11 repelling beads joined by 10 springs into a tree

Classical beads a to k move in a plane. Each of the springs ab, bc, cd, cj, de, ef, eh, fg, hi, jk has the energy r²/2, and each of the 55 pairs of beads adds 1/r², r being their distance. Springs can cross. Enclose the lowest energy E₀.

Bounds are rounded outwards (lower ones down, upper ones up), the best c down, and energies in other dimensions up. Unless stated otherwise, gaps come from the printed bounds.

For any w > 0, 1/r² ≥ m(w) − wr²/2 with m = √(2w), and equality at w = 2/r⁴. Giving each pair a weight w leaves Σ m(w) plus a quadratic form in the positions, with the matrix Ω = L − L(w), where L is the springs' graph Laplacian and L(w) that of the weights. So Ω ⪰ 0 proves E₀ ≥ Σ m(w).

Equal weights. The degrees are 1, 2, 3, 2, 3, 2, 1, 2, 1, 2, 1, and det(λ − L) = λ(λ − 1)(λ² − 3λ + 1)²(λ² − 7λ + 11)(λ³ − 6λ² + 8λ − 1). Its lowest nonzero root, 0.1392, must cover the eigenvalue 11w of L(w), so w = 0.01265 (rounded down) and E₀ ≥ 8.74.

Paths. There are 10, 11, 12, 10, 8, 4 pairs at graph distances D = 1, 2, 3, 4, 5, 6. Try w = c/D⁴. By Cauchy–Schwarz a pair's r² is at most D times the sum of r² along a shortest path, so it loads each spring there by c/D³, shared equally among such paths. The loads, divided by c, are
cd de: 1 + 3/8 + 6/27 + 8/64 + 8/125 + 4/216 = 1.8047
bc cj ef eh: 1 + 3/8 + 4/27 + 4/64 + 4/125 + 2/216 = 1.6269
ab fg hi jk: 1 + 1/8 + 2/27 + 2/64 + 2/125 + 2/216 = 1.2556
Loads up to 1 keep Ω ⪰ 0, so c ≈ 0.5541. The unrounded c gives m ≈ 1.0527, 0.2632, 0.1170, 0.0658, 0.0421, 0.0292 and E₀ ≥ 15.93. Testing Ω directly allows c = 0.6325, for 17.02.

Free weights. E is convex in the Gram matrix of the beads, so its minimum in 10 dimensions is easy to find, and its unrounded distances give the best w, here rounded down.
pairs | D | r | w | m | r in 2D
ab fg hi jk | 1 | 1.260 | 0.794 | 1.26016 | 1.26
bc cj ef eh | 1 | 1.380 | 0.551 | 1.04976 | 1.38
cd de | 1 | 1.433 | 0.473 | 0.97263 | 1.44
ac ck eg ei | 2 | 2.639 | 0.0412 | 0.28705 | 2.64
bd df dh dj | 2 | 2.487 | 0.0522 | 0.32311 | 2.49
bj fh | 2 | 2.281 | 0.0738 | 0.38419 | 2.27
ce | 2 | 2.867 | 0.0296 | 0.24331 | 2.87
ad dg di dk | 3 | 3.660 | 0.0111 | 0.14900 | 3.67
aj bk fi gh | 3 | 3.378 | 0.0153 | 0.17493 | 3.36
be cf ch ej | 3 | 3.818 | 0.00941 | 0.13719 | 3.83
ae cg ci ek | 4 | 4.892 | 0.00349 | 0.08355 | 4.91
ak gi | 4 | 4.307 | 0.00581 | 0.10780 | 4.27
bf bh fj hj | 4 | 4.705 | 0.00408 | 0.09033 | 4.44–4.99
af ah bg bi fk gj hk ij | 5 | 5.714 | 0.00187 | 0.06116 | 5.31–6.15
ag ai gk ik | 6 | 6.656 | 0.00101 | 0.04494 | 5.98–7.34
Ω has the diagonal 0.123, 0.492, 1.287, 0.801, 1.287, 0.492, 0.123, 0.492, 0.123, 0.492, 0.123, and exact elimination finds only the positive pivots 0.123, 0.148, 0.299, 0.358, 0.690, 0.290, 0.006, 0.02, 0.0004, 0.004. So E₀ ≥ 18.061. Weights of 14 digits (0.02 s) give 18.072, and with the best of 150 descents in 2D,
18.072 ≤ E₀ ≤ 18.085.

Relative to the upper bound, the gap is 52% with equal weights, 12% with paths, 5.9% with the best c and 0.072% with free weights. The relaxed optimum spans 3 dimensions (numerically), with Σx² = 58.7, 11.9, 11.9 along its principal axes. The trial has Σx² = 59.6, 23.3. Of the gap, from unrounded values, 0.7% is the quadratic form Ω, and the tangents lose 99.3%, led by the rows of af (44.8%), ag (32.2%) and bf (20.3%). The best energies found in 1D (26.551) and in 3D (18.073) obey the same bound.